Stark shift of chloroarsine at 15 kV/cm

Treat chloroarsine (SMILES Cl[AsH2]) as a rigid rotor with principal axes a, b and c, ignoring nuclear spin. Its calculated dipole (B3LYP/def2-TZVPPD) is 1.97 D along the a axis and 0.36 D along the c axis. With no angular momentum about the field, a state is a function of the field's direction n = (x, y, z) in the frame (a, b, c). In GHz, with its rounded rotational constants, a coupling of 0.5034 per D·kV/cm and L = −i n×∇ on the unit sphere,

H = 109.8 L_x² + 4.192 L_y² + 4.186 L_z² − 14.9x − 2.7z.

Bound its lowest eigenvalue E, and how well 15 kV/cm orients the dipole. All claims are about this model, not about experiment.

Bounds, including derived ones and any figure marked "at least", are rounded outwards (lower ones down, upper ones up), and the field term's minimum is rounded down. Gaps and percentages come from the printed bounds.

The field term alone gives E ≥ −15.1427. To use the kinetic energy, take Barta's bound E ≥ min Hψ/ψ with ψ = exp(k·n). The linear part of this local energy is (8.378k_x − 14.9)x + (113.992k_z − 2.7)z, when k_y = 0, and the rest is −109.8(n×k)_x² − 4.192(n×k)_y² − 4.186(n×k)_z². Cancelling the linear part, with k ≈ (1.78, 0, 0.0237), proves E ≥ −13.31. The better choice k = (1.06, 0, 0.0226) has

Hψ/ψ ≈ −6.0193x − 0.1238z − 0.0021x² + 0.2008xz − 4.7595y² − 4.7101z².

Add 4.76(x² + y² + z² − 1), which is zero, and complete the squares:

4.758(x + 0.02111z − 0.6326)² + 0.000529y² + 0.04775(z + 0.03422)² − 6.6639.

Done in exact fractions, this gives E ≥ −6.664.

From above, k = (1.25, 0, 0.02) has |⟨n⟩| = coth 2|k| − 1/(2|k|) = 0.613610, with |k| = 1.25016, and energy (0.613610/1.25016)(4.189·1.25² + 56.996·0.02² − 14.9·1.25 − 2.7·0.02). Hence E ≤ −5.944.

For a convergent ladder, keep the spherical harmonics up to J, and within the rest replace the field term by its minimum, about −15.1427. That lowers H and leaves only shell J + 1 coupled; higher shells lie above 4.186(J + 2)(J + 3) − 15.1427. At J = 0 the coupled levels solve E = −14.9²/[3(−6.76 − E)] − 2.7²/[3(98.85 − E)], the rest of shell 1 lies at 98.84, and the bound is the least of all these.

J | lower | Ritz (upper) | gap/|E| | time
0 | −13 | 0 | 217% | 6 ms
1 | −6.6 | −5.3 | 22% | 6 ms
2 | −5.999 | −5.970 | 0.48% | 5 ms
3 | −5.99071 | −5.99042 | 0.0048% | 6 ms
4 | −5.9906617 | −5.9906603 | 2.3×10⁻⁵% | 7 ms
5 | −5.9906616 | −5.9906614 | 3.3×10⁻⁶% | 10 ms

So the exponentials miss E by 11% from below and 0.78% from above, and the ladder passes them at J = 1 and J = 2. Second-order perturbation theory, −(14.9²/8.378 + 2.7²/113.992)/3 = −8.85, is too low by at least 2.8. Harmonic libration about the field, with quanta 11.27 and 15.12, gives half their sum less 15.1427, or −1.948, too high by at least 4.0. Taken alone, the dipole along a gives [−5.9752, −5.9751] and the dipole along c gives [−0.021318, −0.021317]; their sum is too low by at least 0.0057.

E is concave in the field, and its slope against the relative field is −√(14.9² + 2.7²)⟨cos⟩, for the angle between dipole and field. At 14.85 and 15.15 kV/cm it is at least −5.89869 and −6.08295, against at most −5.99066 midway. So (−5.89869 + 5.99066)/0.01 ≤ √(14.9² + 2.7²)⟨cos⟩ ≤ (−5.99066 + 6.08295)/0.01, and for chloroarsine ⟨cos⟩ lies in [0.6073, 0.6095]. The last Ritz state has ⟨n⟩ = (0.616, 0, 0.011), uncertified, for a dipole along (0.984, 0, 0.178). The next eigenvalue of this H, 8.378 above E without a field, lies in [10.69396, 10.69397] by the last row's matrices, which is 16.6846 to 16.6847 above it.

Gaps and ratios use the printed bounds unless stated. Intermediate decimals and uncertified values are each rounded from full precision, but the libration estimate uses the printed ones. The comparisons with E use the table's best bounds, which are tighter than the worked exponentials'.